Ground-state bootstrap of a loop of three Josephson junctions

Superconducting islands 1 and 2 and the ground, 0, are joined by the junctions 1–0 (area 0.75), 1–2 (two pairs at a time) and 2–0. A junction of the default area, 1, has capacitance C and Josephson energy 4, in units of e²/2C. H = 4nᵀc⁻¹n + V, where c is the capacitance matrix in units of C, nⱼ = −i ∂/∂φⱼ counts Cooper pairs, with no cut-off, and
  V = −3 cos φ₁ − 4 cos φ₂ − 4 cos(2φ₁ − 2φ₂).
Bound the ground energy E₀ on both sides.

Bounds, including derived ones, are rounded outwards (lower ones down, upper ones up). Gaps and growth factors come from the printed numbers.

Here c = [1.75, −1; −1, 2], so the charging energy is 3.2n₁² + 3.2n₁n₂ + 2.8n₂². The ground state is invariant under (φ₁, φ₂) → (−φ₁, −φ₂). For an angle θ, write i[H, θ] = 2κm with [θ, m] = i, and V′ = i[m, V]. The stationarity of m sin tθ is the recursion 2κt⟨m cos tθ m⟩ = ⟨V′ sin tθ⟩ − ½κt³⟨cos tθ⟩. For instance, at t = 1:
  θ = 2φ₁ − 2φ₂: κ = 11.2, m = (4n₁ − 3n₂)/14, V′ = (6 sin φ₁ − 6 sin φ₂ + 28 sin(2φ₁ − 2φ₂))/7
    ⟨m cos θ m⟩ = (70 + 15⟨cos(2φ₁ − φ₂)⟩ + 15⟨cos(φ₁ − 2φ₂)⟩ − 196⟨cos(2φ₁ − 2φ₂)⟩ − 15⟨cos(3φ₁ − 2φ₂)⟩ − 15⟨cos(2φ₁ − 3φ₂)⟩ − 70⟨cos(4φ₁ − 4φ₂)⟩)/784
  θ = φ₁: κ = 3.2, m = n₁ + 0.5n₂, V′ = 3 sin φ₁ + 2 sin φ₂ + 4 sin(2φ₁ − 2φ₂)
    ⟨m cos θ m⟩ = (15 − 16⟨cos φ₁⟩ − 15⟨cos 2φ₁⟩ − 10⟨cos(φ₁ + φ₂)⟩ + 10⟨cos(φ₁ − φ₂)⟩ + 20⟨cos(φ₁ − 2φ₂)⟩ − 20⟨cos(3φ₁ − 2φ₂)⟩)/64
  θ = φ₂: κ = 2.8, m = (4n₁ + 7n₂)/7, V′ = (12 sin φ₁ + 28 sin φ₂ − 24 sin(2φ₁ − 2φ₂))/7
    ⟨m cos θ m⟩ = (70 − 49⟨cos φ₂⟩ − 30⟨cos(φ₁ + φ₂)⟩ + 30⟨cos(φ₁ − φ₂)⟩ − 70⟨cos 2φ₂⟩ + 60⟨cos(2φ₁ − φ₂)⟩ − 60⟨cos(2φ₁ − 3φ₂)⟩)/196

For a real periodic F, H is the local energy ε = (H exp F)/exp F plus a positive form in the operators ∂ⱼ − ∂ⱼF. Take
  F = 0.47 cos φ₁ + 0.64 cos φ₂ + 0.27 cos(2φ₁ − 2φ₂)
  ∂₁F = −0.47 sin φ₁ − 0.54 sin(2φ₁ − 2φ₂)
  ∂₂F = −0.64 sin φ₂ + 0.54 sin(2φ₁ − 2φ₂)
  ε = −1.33512 − 1.496 cos φ₁ − 2.208 cos φ₂ + 0.35344 cos 2φ₁ + 0.48128 cos(φ₁ + φ₂) − 0.48128 cos(φ₁ − φ₂) + 0.57344 cos 2φ₂ − 0.41472 cos(2φ₁ − φ₂) − 0.40608 cos(φ₁ − 2φ₂) − 0.976 cos(2φ₁ − 2φ₂) + 0.40608 cos(3φ₁ − 2φ₂) + 0.41472 cos(2φ₁ − 3φ₂) + 0.40824 cos(4φ₁ − 4φ₂)
A sum of squares proves ε ≥ −5.3, so E₀ ≥ −5.3. With more harmonics,
  F = 0.51 cos φ₁ + 0.79 cos φ₂ − 0.02 cos(φ₁ + φ₂) + 0.48 cos(φ₁ − φ₂) − 0.03 cos 2φ₂ + 0.17 cos(2φ₁ − 2φ₂)
  ε = −1.78118 − 1.75352 cos φ₁ − 1.998 cos φ₂ + 0.4368 cos 2φ₁ + 0.4952 cos(φ₁ + φ₂) + 0.23712 cos(φ₁ − φ₂) + 0.54158 cos 2φ₂ − 0.04896 cos(2φ₁ + φ₂) + 0.06936 cos(2φ₁ − φ₂) − 0.11848 cos(φ₁ + 2φ₂) + 0.22656 cos(φ₁ − 2φ₂) − 0.13272 cos 3φ₂ − 0.00272 cos(3φ₁ − φ₂) + 0.00184 cos(2φ₁ + 2φ₂) − 1.77344 cos(2φ₁ − 2φ₂) + 0.00528 cos(φ₁ + 3φ₂) − 0.03184 cos(φ₁ − 3φ₂) + 0.00504 cos 4φ₂ + 0.27744 cos(3φ₁ − 2φ₂) + 0.32232 cos(2φ₁ − 3φ₂) + 0.45696 cos(3φ₁ − 3φ₂) − 0.02448 cos(2φ₁ − 4φ₂) + 0.16184 cos(4φ₁ − 4φ₂)
Now ε ≥ −4.8, so E₀ ≥ −4.8.

At level L, an operator O combines products of up to L of V's exponentials, and of up to L − 1 with one nⱼ. Every state has ⟨O†O⟩ ≥ 0, and the ground state is stationary and has ⟨O†[H, O]⟩ ≥ 0 too. The least and greatest ⟨H⟩ that they allow bound E₀, by exactly checked semidefinite duals. The gap is from the lower bound to the best trial energy, relative to the energy gained from V, −E₀ ≈ 4.19.

L | operators | lower, from ⟨O†O⟩ alone | lower | upper | gap | seconds
1 | 9 | −5.37 | −4.95 | none | 0.18 | 0.04
2 | 39 | −4.220 | −4.204 | −0.07 | 0.0027 | 0.4
3 | 103 | −4.1967 | −4.192913 | −1.76 | 1.5×10⁻⁵ | 10

Trial states give E₀ ≤ −3.18 (a product state) and E₀ ≤ −4.192852 (all |nⱼ| ≤ 15). With constraints left out at level 2:

restriction | lower | distance from the best trial energy grows by
no exponential multiplies an nⱼ | −4.279 | ×7.7
only multiples of one term's angle | −4.267 | ×6.7
⟨O†[H, O]⟩ ≥ 0 only at level 1, stationarity kept | −4.219 | ×2.3
no product of two exponentials | −4.34 | ×13
no new operator uses φ₁ | −4.33 | ×12

The constraints bound other means too. The last two columns are uncertified.

mean of | certified at level 2, with ⟨H⟩ ≤ the trial energy | an optimum of ⟨O†O⟩ ≥ 0 at level 1 | product state
cos φ₁ | [0.702, 0.733] | 0.73 | 0.67
cos(2φ₁ − 2φ₂) | [0.425, 0.443] | 0.51 | 0.092
cos φ₂ | [0.742, 0.761] | 0.76 | 0.74
n₁² | [0.607, 0.663] | 0.43 | 0.31
n₁n₂ | [−0.441, −0.397] | −0.26 | 0 within 10⁻⁴
n₂² | [0.698, 0.747] | 0.49 | 0.41

O = −0.7 sin φ₁ − sin φ₂ has zero mean, ⟨O[H, O]⟩ ≤ 4.221 and ⟨O²⟩ ≥ 0.768, so E₁ − E₀ ≤ 5.497 (diagonalization gives 3.787). Second-order perturbation theory gives −4.978, which is provably too low. The harmonic approximation min V + ½Σω, with min V ≈ −11 and ω ≈ 5.66, 9.96, gives −3.19, which is provably too high.